Hydrogen in a lens-shaped cavity and an electric field

Hard paraboloids keep an electron to r + z < 4 and r − z < 6, with H = −½∇² − 1/r − 0.2z, in atomic units. Enclose E, the lowest level with L_z = 2, in the 3D continuum.

Bounds are rounded outwards (lower ones down, upper ones up), as are the least and greatest ratios before they are added. Gaps come from the printed numbers.

The cavity runs from z = −3 to 2, so the free atom gives E ≥ −1/18 − 0.4.

With ξ = r + z, η = r − z and ψ = (x + iy)² f(ξ)g(η), r(H − ε)ψ/ψ = α(ξ) + β(η) − 1, where
  αf = −ξf″ − 3f′ + (−0.05ξ² − ½εξ)f,
  βg = −ηg″ − 3g′ + (0.05η² − ½εη)g.
For positive f and g that vanish at the wall, min α + min β ≥ 1 proves E ≥ ε, and max α + max β ≤ 1 proves E ≤ ε, since (H − ε)ψ/ψ then has one sign (Barta). Put ξ = 4t in f and η = 6t in g, with derivatives in t from now on. When a quotient's numerator and denominator are expanded in t^j(1 − t)^(n − j), it is a weighted mean of the ratios of their coefficients.

At ε = 0.88:
  αf = −0.25t f″ − 0.75f′ − (1.76t + 0.8t²)f, and a finite α needs f″(1) = −3f′(1),
  f = (1 − t)(11 − 4t² − 3t³ + 2t⁴) = 11 − 11t − 4t² + t³ + 5t⁴ − 2t⁵,
  α = (8.25 − 3.11t + 3.7t² − 10.46t³ + 8.48t⁴ − 1.12t⁵ − 1.6t⁶)/(11 − 4t² − 3t³ + 2t⁴),
  with ratios 8.25/11 ≈ 0.7500, 46.39/66 ≈ 0.7029, 111.9/161 ≈ 0.6950, 138.24/201 ≈ 0.6878, 91.95/134 ≈ 0.6862, 33.21/45 ≈ 0.7380, 4.14/6 ≈ 0.6900.
  βg = −(1/6)t g″ − 0.5g′ − (2.64t − 1.8t²)g, and a finite β needs g″(1) = −3g′(1),
  g = (1 − t)(9 + 3t − 18t² + 13t³ − 3t⁴) = 9 − 6t − 21t² + 31t³ − 16t⁴ + 3t⁵,
  β = (3 + 7.24t − 38.22t² + 70.42t³ − 66.72t⁴ + 31.32t⁵ − 5.4t⁶)/(9 + 3t − 18t² + 13t³ − 3t⁴),
  with ratios 3/9 ≈ 0.3333, 25.24/57 ≈ 0.4428, 42.98/132 ≈ 0.3256, 49.94/151 ≈ 0.3307, 32.62/93 ≈ 0.3508, 10.46/30 ≈ 0.3487, 1.64/4 ≈ 0.4100.
Since 0.686 + 0.325 > 1, E ≥ 0.88.

At ε = 1:
  αf = −0.25t f″ − 0.75f′ − (2t + 0.8t²)f,
  f = (1 − t)(7 + t − 4t² − t³ + t⁴) = 7 − 6t − 5t² + 3t³ + 2t⁴ − t⁵,
  α = (4.5 + ½t − 4.35t² − 1.55t³ + 5.2t⁴ − 1.2t⁵ − 0.8t⁶)/(7 + t − 4t² − t³ + t⁴),
  with ratios 4.5/7 ≈ 0.643, 27.5/43 ≈ 0.640, 65.65/106 ≈ 0.619, 76.05/133 ≈ 0.572, 46.95/89 ≈ 0.528, 16.65/30 ≈ 0.555, 2.3/4 ≈ 0.575.
  βg = −(1/6)t g″ − 0.5g′ − (3t − 1.8t²)g,
  g = (1 − t)(4 + 2t − 7t² + 3t³) = 4 − 2t − 9t² + 10t³ − 3t⁴,
  β = (1 + t − 10.8t² + 24.6t³ − 21.6t⁴ + 5.4t⁵)/(4 + 2t − 7t² + 3t³),
  with ratios 1/4 ≈ 0.250, 6/22 ≈ 0.273, 3.2/41 ≈ 0.078, 8.2/34 ≈ 0.241, 4.2/13 ≈ 0.323, −0.4/2 ≈ −0.200.
Since 0.65 + 0.33 < 1, E ≤ 1.

Polynomials fitted to flatten α and β do better, and are checked exactly. Numerical solutions guide the fits and each ε. The ranges are taken at ε ≈ E, and gaps are relative to the rise 0.962 above the free level. Degree 2 gave no enclosure.
degree | range of α | range of β | lower | upper | relative gap | seconds
3 | 0.44 | 0.68 | 0.8 | 2.0 | 1.2 | 0.2
4 | 0.10 | 0.15 | 0.85 | 0.97 | 0.12 | 0.1
6 | 0.0027 | 0.0090 | 0.9036 | 0.9090 | 0.0056 | 0.1
8 | 3.1e-5 | 2.3e-4 | 0.90616 | 0.90629 | 1.4e-4 | 0.2
11 | 2.7e-8 | 5.7e-7 | 0.90622312 | 0.90622339 | 2.8e-7 | 0.2
15 | 2.5e-13 | 2.8e-11 | 0.906223254709 | 0.906223254725 | 1.7e-11 | 0.3
α and β approach the separation constants 0.6770 and 0.3230 (uncertified).

Varying the limit on r + z:
limit on r + z | lower | upper
2.8 | 1.430138 | 1.430139
3.6 | 1.048252 | 1.048253
4 | 0.906223 | 0.906224
5.6 | 0.506087 | 0.506088